The transverse-field Ising model on a polyhedron of 8 triangles and 2 pentagons, at Γ = 1

With Pauli matrices on 9 sites, H = C − Γ Σ Xᵢ and C = Σ J ZᵢZⱼ over 17 bonds:
J = 1 on 2–4, 7–9
J = −1 on 1–2, 1–6, 1–9, 2–3, 2–6, 3–4, 3–8, 4–5, 4–6, 5–6, 5–7, 6–7, 6–9, 7–8, 8–9
Bound the lowest energy E₀.

Bounds are rounded outwards (lower ones down, upper ones up), and the values g(b) are rounded down before they are summed. Errors come from the printed bounds.

C is least, −13, in 2 configurations, such as all up, which frustrates 2–4, 7–9. So −13 − 9×1 = −22 ≤ E₀ ≤ −13. Give each site half of its bonds' energy, of size at most ½Σ|J|. Xᵢ anticommutes with that, so E₀ ≥ −4×√(1² + 1.5²) − 4×√(1² + 2²) − √(1² + 3²) ≥ −19.318. That ignores frustration. Sharing out only 0.65C, and bounding the rest by C's minimum, E₀ ≥ −0.35×13 − 4×√(1² + 0.975²) − 4×√(1² + 1.3²) − √(1² + 1.95²) ≥ −18.889.

No off-diagonal element is positive, so E₀ ≥ min Hψ/ψ over configurations, for any ψ > 0 (Barta). Take ψ = r^(C/2) with r = 0.69. If flipping site i raises C by 2bᵢ, then Hψ/ψ = Σ g(bᵢ) with g(b) = −b/2 − 0.69ᵇ, which is at least −3.108 at b = 6, −2.227 at 4, −1.829 at 3, −1.477 at 2, −1.19 at 1, −1 at 0, −0.95 at −1, −1.101 at −2, −1.545 at −3, −2.412 at −4, −6.267 at −6. The worst configuration at each value of C:
C | configurations | down spins of the worst | Hψ/ψ
−13 | 2 | {} | g(6) + 4g(3) + 4g(2) ≥ −16.332
−9 | 8 | {2} | 2g(4) + 2g(3) + 2g(2) + 2g(1) + g(−2) ≥ −14.547
−7 | 32 | {3} | g(6) + 2g(3) + 2g(2) + g(1) + 2g(0) + g(−3) ≥ −14.455
−5 | 42 | {4,7} | 2g(4) + g(3) + g(2) + 2g(1) + g(−1) + 2g(−2) ≥ −13.292
−3 | 68 | {3,7} | 2g(4) + g(3) + g(1) + 2g(0) + g(−1) + g(−2) + g(−3) ≥ −13.069
−1 | 108 | {6} | 2g(3) + 2g(1) + 4g(0) + g(−6) ≥ −16.305
1 | 100 | {1,6} | 2g(3) + g(1) + 2g(0) + g(−1) + 2g(−2) + g(−4) ≥ −12.412
3 | 66 | {2,4,7} | g(4) + 2g(1) + g(0) + 2g(−1) + g(−2) + 2g(−4) ≥ −13.432
5 | 44 | {3,6} | 3g(1) + 2g(0) + 2g(−2) + g(−3) + g(−6) ≥ −15.584
7 | 28 | {3,6,8} | 2g(1) + 2g(−1) + 4g(−2) + g(−6) ≥ −14.951
9 | 12 | {1,3,6,8} | g(1) + 3g(−1) + 2g(−2) + 3g(−4) ≥ −13.478
11 | 2 | {1,3,5,6,8} | 4g(−1) + g(−2) + 4g(−4) ≥ −14.549
So Barta's bound is E₀ ≥ −16.332.

The eigenvector certifies −14.76296 ≤ E₀ ≤ −14.76295. It has mean X ≈ 0.40, and weight ≈ 0.68 on the 2 minima of C. Optimized Barta and Rayleigh bounds, with sizes counted after symmetry, and errors from that upper end relative to the 1.76295 that it gains below −13:
  log ψ ∝ C (1 parameter): −16.324 (89%) and −14.347 (24%)
  a weight per bond (6 parameters): −15.236 (27%) and −14.542 (13%)
  + ZᵢZⱼ at distance 2 (13 parameters): −14.937 (9.9%) and −14.704 (3.3%)
  + any function of each bᵢ (21 parameters): −14.806 (2.4%) and −14.7542 (0.50%)
Minimizing ⟨H⟩ subject only to ⟨O†O⟩ ≥ 0 needs no enumeration. It gives −15.089 (18%; 43 moments) with O spanned by 1 and single Paulis, −15.087 (18%; 100 moments) with bond ZZ too and −14.783 (1.1%; 640 moments, 0.5 s) with all bond strings.

The two simple lower bounds at other fields, each retuned, with wC shared out among the sites and the rest bounded by C's minimum:
Γ | w | anticommutation ≥ | r | Barta ≥ | E₀ ≤
0.25 | 0.15 | −14.48 | 0.532 | −13.44 | −13.10
3 | 1 | −32.09 | 0.8505 | −30.20 | −28.48
10 | 1 | −91.68 | 0.9511 | −91.01 | −90.42